Two-sided bounds for a Dirac particle in the Pöschl–Teller well

In the continuum in three dimensions (ħ = c = 1, unit mass), the radial Dirac equations are G′ + κG/r = (1 + E − V)F and F′ − κF/r = (1 − E + V)G, with V = −1.2 sech²(0.5r). Bound the lowest level above −1 for κ = −1 (1s1/2), κ = −2 (2p3/2) and κ = 1 (2p1/2). Errors are relative to the binding energy 1 − E.

Bounds are rounded outwards (lower ones down, upper ones up). Errors come from the printed numbers.

Eliminating F shows that Q = ∫[(G′ + κG/r)²/(1 + E − V) + (1 − E + V)G²] dr vanishes on an eigenfunction. Its denominator is positive for E > −1, as V ≤ 0. Completing the square with any guess y(r) for −F/G gives Q ≥ ∫(1 + y²)(L − E)G² dr, where L = V + (1 − y² + y′ − 2κy/r)/(1 + y²). So E ≥ inf L. Since Q falls as E rises, any G with Q < 0 at a trial energy under 1 puts a level below it (Talman's minimax). Averages are taken in G². From a simple start, and with coefficients from convex optimization, each step adds the term that does best and can be rounded and proved in interval arithmetic, with near ties going to the shorter formula. A few of the others, picked by rank, are compared with it, using unrounded and uncertified optima. The tables give L at a few radii, the lower bound's error, and the time to round and prove it. Errors are measured from the middle of a validated node count's interval.

Take κ = −1 (1s1/2).
1. With y = 0.4, L = V + (0.84 + 0.8/r)/1.16 ≥ 0.444, tightest at r ≈ 1.2.
2. Adding r e^(−0.2r) removes 85% of the error. That gain would be 92% as large with r/(25 + r²) and 30% with r/√(25 + r²). The constant drops out. With y = 0.32r e^(−0.2r), y′ + 2y/r = 0.064(15 − r)e^(−0.2r) and L ≥ 0.613, tightest at r ≈ 1.1.
3. Adding r/(5 + r) removes 36% of the error. That gain would be 71% as large with r/√(25 + r²) and under 1% with e^(−5r). With y = 0.44r e^(−0.2r) − 0.47r/(5 + r), y′ + 2y/r = 0.088(15 − r)e^(−0.2r) − 0.47(15 + 2r)/(5 + r)² and L ≥ 0.624, tightest at r ≈ 1.4.
4. Adding r e^(−2r) removes 37% of the error. That gain would be 97% as large with r/(0.25 + r²) and under 1% with a constant. With y = 0.438r e^(−0.2r) − 0.472r/(5 + r) − 0.066r e^(−2r), y′ + 2y/r = 0.0876(15 − r)e^(−0.2r) − 0.472(15 + 2r)/(5 + r)² + 0.066(2r − 3)e^(−2r) and L ≥ 0.631, tightest at r ≈ 0, 1.4 and 4.9.
A node count gives 0.643148 < E < 0.643149.
step | L(0.3) | L(0.87) | L(1.6) | L(2.6) | L(4) | error | time
1 | 1.850 | 0.518 | 0.484 | 0.680 | 0.812 | 56% | 20 ms
2 | 0.689 | 0.618 | 0.633 | 0.677 | 0.656 | 8.4% | 70 ms
3 | 0.756 | 0.650 | 0.626 | 0.648 | 0.634 | 5.4% | 0.1 s
4 | 0.669 | 0.645 | 0.634 | 0.653 | 0.640 | 3.4% | 0.2 s
G = r e^(−0.83r) has ⟨V⟩ ≈ −0.64625 and ⟨0.83²/(1.659 − V)⟩ ≈ 0.30518, whose sum is below −0.341, so E ≤ 0.659 (4.4%). G = r e^(−1.11√(r² + 1.44)) has ⟨V⟩ ≈ −0.6838023 and ⟨(1.11r/√(1.44 + r²))²/(1.64346 − V)⟩ ≈ 0.3272590, whose sum is below −0.35654, so E ≤ 0.64346 (0.087%). The Schrödinger equation gives about 0.6644, rest mass included, which these bounds exclude even without the node count.

Take κ = −2 (2p3/2).
1. With y = 0.2 + 0.8r/(4 + r²), y′ + 4y/r = 0.8/r + 0.8(20 + 3r²)/(4 + r²)² and L ≥ 0.9097, tightest at r ≈ 2.0.
2. Adding r e^(−r) removes 87% of the error. That gain would be 83% as large with r/(1 + r²). With y = 0.08 + 1.68r/(4 + r²) − 0.525r e^(−r), y′ + 4y/r = 0.32/r + 1.68(20 + 3r²)/(4 + r²)² + 0.525(r − 5)e^(−r) and L ≥ 0.9653, tightest at r ≈ 0.51, 2.2 and 8.0.
3. Adding r e^(−0.5r) removes 75% of the error. That gain would be 89% as large with r/√(25 + r²). With y = 0.105 + 0.8r/(4 + r²) − 0.58r e^(−r) + 0.277r e^(−0.5r), y′ + 4y/r = 0.42/r + 0.8(20 + 3r²)/(4 + r²)² + 0.58(r − 5)e^(−r) + 0.1385(10 − r)e^(−0.5r) and L ≥ 0.9716, tightest at r ≈ 2.1 and 4.8.
A node count gives 0.97374 < E < 0.97375.
step | L(0.9) | L(1.8) | L(3) | L(5.1) | L(10) | error | time
1 | 1.2788 | 0.9159 | 0.9515 | 0.9875 | 0.9536 | 244% | 80 ms
2 | 1.0006 | 0.9704 | 0.9729 | 0.9729 | 0.9671 | 32% | 0.2 s
3 | 0.9726 | 0.9723 | 0.9737 | 0.9717 | 0.9859 | 8.2% | 0.3 s
G = r² e^(−0.8r) has ⟨V⟩ ≈ −0.306622 and ⟨0.8²/(1.9771 − V)⟩ ≈ 0.283640, whose sum is below −0.0229, so E ≤ 0.9771 (13%).

Take κ = 1 (2p1/2).
1. With y = −0.98/r + 0.29, y′ − 2y/r = 2.94/r² − 0.58/r and L ≥ 0.8435, tightest at r ≈ 1.8 and ∞.
2. Adding e^(−r) removes 83% of the error. That gain would be 76% as large with r e^(−0.2r). With y = −0.5/r + 0.224 − 1.336e^(−r), y′ − 2y/r = 1.5/r² − 0.448/r + 1.336(2 + r)e^(−r)/r and L ≥ 0.9043, tightest at r ≈ 0.96, 2.3 and 96.
3. Adding e^(−5r) removes 55% of the error. That gain would be 49% as large with r e^(−0.2r). With y = −0.45/r + 0.214 − 1.493e^(−r) − 2.83e^(−5r), y′ − 2y/r = 1.35/r² − 0.428/r + 1.493(2 + r)e^(−r)/r + 2.83(2/r + 5)e^(−5r) and L ≥ 0.9112, tightest at r ≈ 0.40, 0.90, 2.5 and 32.
A node count gives 0.91673 < E < 0.91674.
step | L(0.5) | L(1.3) | L(2.3) | L(3.8) | L(7) | error | time
1 | 1.1975 | 0.9025 | 0.8642 | 0.9461 | 0.9293 | 88% | 0.1 s
2 | 1.0444 | 0.9109 | 0.9043 | 0.9210 | 0.9197 | 15% | 0.2 s
3 | 0.9143 | 0.9179 | 0.9117 | 0.9213 | 0.9214 | 6.6% | 0.3 s
G = r² e^(−0.92r) has ⟨V⟩ ≈ −0.381403 and ⟨(3/r − 0.92)²/(1.9204 − V)⟩ ≈ 0.301754, whose sum is below −0.0796, so E ≤ 0.9204 (4.4%). G = r² e^(−1.01√(r² + 0.64)) has ⟨V⟩ ≈ −0.399263 and ⟨(3/r − 1.01r/√(0.64 + r²))²/(1.9186 − V)⟩ ≈ 0.317779, whose sum is below −0.0814, so E ≤ 0.9186 (2.2%).

Without the node counts, the best bounds above put E(−2) − E(−1) between 0.328 and 0.347, and E(1) − E(−2) between −0.066 and −0.053, which fixes the sign of this spin–orbit splitting.